Weighted cluster bounds for the attractive Hubbard model on a two-dimensional net with triangles, four-rings, hexagons and four sites per cell at n = 1/2

Spin-½ electrons move on an infinite two-dimensional lattice with sites A, B, C and D in each cell. Each cell's bonds, with the far end's cell offset in brackets, are of five types:
  α: A–B, A–B(1,0)
  β: A–D
  γ: B–C, C–B(1,0)
  δ: B–D, D–B(1,0)
  ζ: D–C(0,1)
Coordination numbers are 3 for A and C, 6 for B, and 4 for D.

  H = −Σ_bonds t T_ij + Σ_sites U d_i,

with T_ij = Σ_σ (c†_iσ c_jσ + h.c.), n_i = n_i↑ + n_i↓ and d_i = n_i↑ n_i↓. Here t = 1 and U = −4. There are n = 1/2 electrons per site, or 2 per cell, and e is the ground-state energy per site. How well do clusters of 2 to 7 sites, and stars, bound e from below?

Bounds are rounded outwards (lower ones down, upper ones up), and levels are rounded down unless marked “about”; a tiny safety margin can shift even round values. Unless stated otherwise, gaps and percentages come from the printed numbers.

Single bonds. Sharing each site's terms equally among its bonds writes H − μ Σ n_i, with μ = −5.4, as a sum of two-site operators h.
  α, 2 per cell (1 = A, 2 = B): h = −T_12 − (4/3) d_1 − (2/3) d_2 + 1.8 n_1 + 0.9 n_2. With N = 0 to 4 electrons the lowest levels are 0, 1.35 − 0.05√481 ≥ 0.2534, 0.0177, 2.0432 and 3.4.
  β, 1 per cell (1 = A, 2 = D): h = −T_12 − (4/3) d_1 − d_2 + 1.8 n_1 + 1.35 n_2. The levels are 0, 0.55, 0.4496, 2.5566 and 119/30.
  γ, 2 per cell (1 = B, 2 = C): h = −T_12 − (2/3) d_1 − (4/3) d_2 + 0.9 n_1 + 1.8 n_2. The levels are 0, 1.35 − 0.05√481 ≥ 0.2534, 0.0177, 2.0432 and 3.4.
  δ, 2 per cell (1 = B, 2 = D): h = −T_12 − (2/3) d_1 − d_2 + 0.9 n_1 + 1.35 n_2. The levels are 0, 0.1, −0.2390, 1.5399 and 17/6.
  ζ, 1 per cell (1 = D, 2 = C): h = −T_12 − d_1 − (4/3) d_2 + 1.35 n_1 + 1.8 n_2. The levels are 0, 0.55, 0.4496, 2.5566 and 119/30.
A cell has ⟨Σ n_i⟩ = 2, so e ≥ [2 × (0) + 0 + 2 × (0) + 2 × (−0.239) + 0 − 5.4 × 2]/4 = −2.8195.

Stars. Give each site its own terms, with μ = −2.5, and half of each of its bonds. Its neighbours then enter through a single orbital 2, with hopping ½√(Σt²).
  A: Σt² = 3 × 1², so h = −√0.75 T_12 − 4 d_1 + 2.5 n_1, with lowest level −0.6633 at N = 2.
  B: Σt² = 6 × 1², so h = −√1.5 T_12 − 4 d_1 + 2.5 n_1, with lowest level −1.2453 at N = 2.
  C: Σt² = 3 × 1², so h = −√0.75 T_12 − 4 d_1 + 2.5 n_1, with lowest level −0.6633 at N = 2.
  D: Σt² = 4 × 1², so h = −T_12 − 4 d_1 + 2.5 n_1, with lowest level −0.8697 at N = 2.
So e ≥ [−0.6633 − 1.2453 − 0.6633 − 0.8697 − 2.5 × 2]/4 = −2.1104.

Upper bounds come from trial states. Uncorrelated sites, filled at random so as to minimize just the on-site terms, have energy −1. A BCS state (on-site pair amplitudes up to 0.24) gives e ≤ −1.7280. Separate strips holding 7/8 of the bonds, in matrix-product states of bond dimension 120, give e ≤ −1.7467. A gap is the distance from a lower bound to −1.7467, relative to the energy −1 + 1.7467 = 0.7467 gained over the uncorrelated sites.

Anderson's clusters. Averaging a ground state over the lattice's symmetries keeps its energy and gives equivalent terms equal means. So if a cluster operator h has the same total coefficient, for each type of term, as one cell of H − μ Σ n_i, then 4e − 2μ = ⟨h⟩, which is at least the lowest level λ of h over all sectors of particle number and Sᶻ. Each bound has its own best μ, and a cluster's means refer to a mixture of the lowest states of h with the right density. Several clusters (I, II, …) may share h, and then their λ add. In equal sharing, each of them counts once for every symmetric copy that it has per cell. The table gives the lower bound on e when each total is shared equally, and when the shares are optimized. Sites are named by position, so B10 is site B of cell (1,0).
row | sites | shape | bonds | largest sector | equal weights | optimized | gap | seconds
(a) | A00 B00 D00; D00 B01 C01 | triangle; path | 1α 1β 1δ; 1γ 1ζ | 9 | −2.7376 | −2.5338 | 105% | 0.1
(b) | A00 B00 C00 D00; A00 B00 D00 C01 | triangle, one dangling site; triangle, one dangling site | 1α 1β 1γ 1δ; 1α 1β 1δ 1ζ | 36 | −2.6110 | −2.4762 | 98% | 0.2
(c) | A00 B00 D00 C01; D00 B01 C01 B11 | triangle, one dangling site; star | 1α 1β 1δ 1ζ; 2γ 1ζ | 36 | −2.8529 | −2.4170 | 90% | 0.3
(d) | A00 B00 C00 D00 C01 | triangle, two dangling sites | 1α 1β 1γ 1δ 1ζ | 100 | −2.4047 | −2.3699 | 83% | 0.2
(e) | A00 B00 D00 B01 C01 | triangle, two dangling sites | 1α 1β 1γ 1δ 1ζ | 100 | −2.5148 | −2.4140 | 89% | 0.1
(f) | A00 B00 C00 D00 C01 B10 | two triangles, two 4-rings, one dangling site | 2α 1β 2γ 2δ 1ζ | 400 | −2.0424 | −2.0318 | 38% | 0.3
(g) | A00 B00 C00 D00 C01 A10 B10 | two triangles, two 4-rings, two dangling sites | 3α 1β 2γ 2δ 1ζ | 1225 | −2.0308 | −1.9806 | 31% | 2
(h) | D00 A01 B01 C01 D01 C02 B11 | two triangles, two 4-rings, two dangling sites | 2α 1β 2γ 2δ 2ζ | 1225 | −2.1296 | −2.0081 | 35% | 1
With equal weights (c) and (h) each lose to some smaller cluster.

Number the sites as listed, from 1. Row (a) has bonds α 12, β 13, δ 23 in I and γ 23, ζ 13 in II. Its optimized weights, at μ = −5.07, round to
  h on I = −2 T_12 − T_13 − 2 T_23 − 4 d_1 − 2.63 d_2 − 3.94 d_3 + 5.07 n_1 + 3.37 n_2 + 4.41 n_3.
  h on II = −2 T_23 − T_13 − 1.37 d_2 − 4 d_3 − 0.06 d_1 + 1.7 n_2 + 5.07 n_3 + 0.66 n_1.
With 0, 1, 2, … electrons the lowest levels are about 0.000, 0.71, −0.002, 4.52, 6.97, 11.98, 15.13 on I; 0.000, 0.20, 0.008, 0.73, 1.33, 6.44, 9.43 on II. The proved minima give e ≥ [−0.0021 − 0.0001 − 5.07 × 2]/4 ≥ −2.5356. A separate certificate, not shown, has less rounded coefficients, and its own minima over all particle numbers give −2.5338.

Row (d) has bonds α 12, β 14, γ 23, δ 24, ζ 45. Its optimized weights, at μ = −2.75, round to
  h = −2 T_12 − T_14 − 2 T_23 − 2 T_24 − T_45 − 4 d_1 − 4 d_2 − 4.14 d_3 + 0.14 d_5 − 4 d_4 + 2.75 n_1 + 2.75 n_2 + 2.52 n_3 + 0.23 n_5 + 2.75 n_4.
The levels are about 0.00, −1.28, −3.979, −3.983, −3.987, −3.22, −2.96, −0.81, 0.27, 4.05, 6.00. The proved minimum gives e ≥ [−3.9869 − 2.75 × 2]/4 ≥ −2.3718. A separate certificate with less rounded coefficients gives −2.3699.

Row (f) has bonds α 12 16, β 14, γ 23 36, δ 24 46, ζ 45. Its optimized weights, at μ = −2.63, round to
  h = −2(T_12 + T_16)/2 − T_14 − 2(T_23 + T_36)/2 − 2(T_24 + T_46)/2 − T_45 − 4 d_1 − 4(d_2 + d_6)/2 − 3.58 d_3 − 0.42 d_5 − 4 d_4 + 2.63 n_1 + 2.63(n_2 + n_6)/2 + 2.07 n_3 + 0.56 n_5 + 2.63 n_4.
The levels are about 0.00, −1.04, −2.866, −2.64, −2.868, −2.21, −2.29, −1.50, −1.39, 0.63, 1.50, 3.73, 5.04. The proved minimum gives e ≥ [−2.8677 − 2.63 × 2]/4 ≥ −2.0320. A separate certificate with less rounded coefficients gives −2.0318.

Row (g) has bonds α 12 17 67, β 14, γ 23 37, δ 24 47, ζ 45. In its certificate, at μ = −2.73, h is the sum over rows of the coefficient times the average of the operators.
operators | equal share | mean at equal shares (uncertified) | optimized coefficient, rounded
T_ij on α bonds, total −2:
  T_12 | 1/3 | 0.65 | −0.57
  T_17 | 1/3 | 0.65 | −0.79
  T_67 | 1/3 | 0.32 | −0.64
T_ij on γ bonds, total −2:
  T_23 | 1/2 | 0.75 | −0.85
  T_37 | 1/2 | 0.94 | −1.15
T_ij on δ bonds, total −2:
  T_24 | 1/2 | 0.72 | −0.79
  T_47 | 1/2 | 0.69 | −1.21
d_i on A, total −4:
  d_1 | 1/2 | 0.09 | −4.38
  d_6 | 1/2 | 0.02 | 0.38
d_i on B, total −4:
  d_2 | 1/2 | 0.08 | −0.57
  d_7 | 1/2 | 0.13 | −3.43
d_i on C, total −4:
  d_3 | 1/2 | 0.24 | −3.45
  d_5 | 1/2 | 0.18 | −0.55
n_i on A, total 2.73:
  n_1 | 1/2 | 0.42 | 2.54
  n_6 | 1/2 | 0.08 | 0.19
n_i on B, total 2.73:
  n_2 | 1/2 | 0.41 | 0.43
  n_7 | 1/2 | 0.55 | 2.3
n_i on C, total 2.73:
  n_3 | 1/2 | 0.73 | 2.07
  n_5 | 1/2 | 0.49 | 0.66
The terms that leave no choice add −T_14 − T_45 − 4 d_4 + 2.73 n_4.
The levels are about 0.00, −0.90, −2.463, −2.463, −2.462, −2.428, −2.37, −1.79, −1.59, −0.98, −0.35, 1.12, 2.02, 4.44, 5.84. The proved minimum gives e ≥ [−2.4632 − 2.73 × 2]/4 = −1.9808. A separate certificate with less rounded coefficients gives −1.9806. Equal weights let ⟨n_1⟩ exceed ⟨n_6⟩ by 0.34, and the optimum brings both to about 0.27.

Reweighting (g) gains 0.0502, or 18% of its gap at equal weights. By the unrounded bounds of separate runs, reweighting only n_i gives 18% of that gain, only T_ij gives 17% and only d_i gives 7%. Reweighting all but n_i gives 22%, all but T_ij gives 83% and all but d_i gives 28%.

The gap 0.2339 of (g) splits among the terms of H by the difference of their uncertified means:
term | coefficient per site | mean in the bound | in the best trial state | part of the gap
T_ij on α bonds | −0.5 | 0.578 | 0.747 | −0.085
T_ij on β bonds | −0.25 | 0.720 | 0.977 | −0.064
T_ij on γ bonds | −0.5 | 0.730 | 0.409 | 0.161
T_ij on δ bonds | −0.5 | 0.778 | 0.747 | 0.016
T_ij on ζ bonds | −0.25 | 0.857 | 0.000 | 0.214
d_i on A | −1 | 0.056 | 0.158 | −0.102
d_i on B | −1 | 0.152 | 0.217 | −0.065
d_i on C | −1 | 0.160 | 0.018 | 0.142
d_i on D | −1 | 0.175 | 0.158 | 0.017

Result: −1.9806 ≤ e ≤ −1.7467, a gap of 31%. The lower bound comes from the separate certificate for row (g). The best mean-field energy found, −1.7280, is too high by 0.0187 to 0.2526.